The best order of 7 unequal ions in a linear harmonic trap

7 classical particles move on the x axis: 4 of kind A (charge q = 1, trap energy 0.5x²) and 3 of kind B (charge q = 6, trap energy 0.5x²). A pair at distance r adds qq′/r. Find the order in the ground state, and enclose its energy E₀.

Bounds, including the cost of other orders, are rounded outwards (lower ones down, upper ones up), and the closest rival's energy down and its slack up. Percentages come from the printed bounds.

Clusters first. Write each trap energy as kx²/2. The k total 7, so Lagrange's identity bounds the trap energy below by Σ_pairs kk′r²/14, and each pair can be minimized alone.
pair | number | energy | best r | minimum
AA | 6 | (1/14)r² + 1/r | 1.913 | 0.7841
AB | 12 | (1/14)r² + 6/r | 3.476 | 2.5892
BB | 3 | (1/14)r² + 36/r | 6.316 | 8.5492
So E₀ ≥ 61.42. The sum of a triple's three such pair energies has the minimum (certified as below) AAA 2.625 (×4), AAB 6.240 (×18), BAB 13.757 (×12), BBB 28.616 (×1). Each pair lies in 5 triples, and dividing the total by 5 gives E₀ ≥ 63.30. The 35 clusters of 4, divided by 10, give 65.60. The 21 clusters of 5, divided by 10, give 68.28.

In a fixed order each pair energy is convex in x′ − x, so it lies above its tangent at trial positions, a constant force qq′/r². The particles then decouple. With G the net force on one from the others, minimizing kx²/2 − Gx gives E ≥ E_trial − Σ (kx − G)²/(2k) for that whole order. Take BAAAABB at −4.05, −1.81, −1.05, −0.36, 0.35, 1.92, 5. For each later particle, a row gives the distance, the pair energy and the force on that particle.
B₁ | 2.24, 2.67857, 1.196 | 3, 2, 0.667 | 3.69, 1.62602, 0.441 | 4.4, 1.36364, 0.31 | 5.97, 6.03015, 1.01 | 9.05, 3.9779, 0.44
A₂ | 0.76, 1.31579, 1.731 | 1.45, 0.68966, 0.476 | 2.16, 0.46296, 0.214 | 3.73, 1.60858, 0.431 | 6.81, 0.88106, 0.129
A₃ | 0.69, 1.44928, 2.1 | 1.4, 0.71429, 0.51 | 2.97, 2.0202, 0.68 | 6.05, 0.99174, 0.164
A₄ | 0.71, 1.40845, 1.984 | 2.28, 2.63158, 1.154 | 5.36, 1.1194, 0.209
A₅ | 1.57, 3.82166, 2.434 | 4.65, 1.29032, 0.277
B₆ | 3.08, 11.68831, 3.795
particle | G | kx | slack
B₁ | −4.064 | −4.05 | 9.8×10⁻⁵
A₂ | −1.785 | −1.81 | 0.00031
A₃ | −1.056 | −1.05 | 1.8×10⁻⁵
A₄ | −0.33 | −0.36 | 0.00045
A₅ | 0.307 | 0.35 | 0.00092
B₆ | 1.914 | 1.92 | 1.8×10⁻⁵
B₇ | 5.014 | 5 | 9.8×10⁻⁵
The rows' pair energies sum to 17.67628 + 4.95805 + 5.17551 + 5.15943 + 5.11198 + 11.68831, and the trap adds 24.85980. The minimum for BAAAABB is therefore in [74.6274, 74.6294].

trial for BAAAABB | lower | upper | gap/E₀
equal spacing 1.5 from −4.5, matched to the equilibrium | −126 | 89 | 288%
equilibrium rounded to 0.1 | 73.78 | 74.68 | 1.2%
equilibrium rounded to 0.01 | 74.6274 | 74.6294 | 0.0027%
equilibrium rounded to 0.001 | 74.629151 | 74.629174 | 3.1×10⁻⁵%
Measured from the final upper bound, the cluster bounds leave 18%, 15%, 12% and 8.5%.

The closest rival, BAAABAB, taken at −4.2, −2, −1.2, −0.5, 0.9, 2.3, 4.7, has the unbalanced forces −0.125, 0.332, −0.226, 0.013, 0.065, 0.125, −0.183, so it can't go below its energy less its slack, 76.893 − 0.116 = 76.777. Certifying all 19 orders (up to reflection) at their equilibria, in interval arithmetic, took 0.05 s. The table has the lowest 14 and the highest two.
rank | order | spacings | E, at least
1 | BAAAABB | 2.25, 0.76, 0.69, 0.71, 1.57, 3.08 | 74.629171
2 | BAAABAB | 2.26, 0.76, 0.71, 1.40, 1.41, 2.34 | 76.87
3 | BAABAAB | 2.29, 0.77, 1.35, 1.35, 0.77, 2.29 | 77.58
4 | ABAAABB | 1.32, 1.67, 0.72, 0.72, 1.60, 3.06 | 81.50
5 | ABAABAB | 1.30, 1.69, 0.74, 1.44, 1.39, 2.33 | 84.14
6 | ABBAAAB | 1.24, 2.53, 1.37, 0.69, 0.75, 2.27 | 85.21
7 | ABABAAB | 1.27, 1.74, 1.43, 1.33, 0.76, 2.29 | 85.29
8 | AABAABB | 0.77, 1.23, 1.48, 0.74, 1.63, 3.04 | 85.59
9 | AAABABB | 0.76, 0.67, 1.21, 1.46, 1.70, 3.01 | 88.03
10 | AABABAB | 0.75, 1.20, 1.54, 1.50, 1.36, 2.33 | 88.64
11 | AAAABBB | 0.77, 0.66, 0.64, 1.25, 2.53, 2.98 | 89.22
12 | AABBAAB | 0.74, 1.17, 2.36, 1.30, 0.75, 2.28 | 90.36
13 | AAABBAB | 0.75, 0.66, 1.18, 2.37, 1.34, 2.32 | 91.65
14 | ABAABBA | 1.28, 1.68, 0.73, 1.40, 2.51, 1.22 | 92.74
18 | AAABBBA | 0.74, 0.65, 1.16, 2.34, 2.46, 1.19 | 100.78
19 | AABBBAA | 0.72, 1.14, 2.32, 2.32, 1.14, 0.72 | 104.16
The first equilibrium's energy is at most 74.629172. So 74.629171 ≤ E₀ ≤ 74.629172, and the ground state is BAAAABB. Any inequivalent order costs at least 2.2 more, about 2.9% of E₀.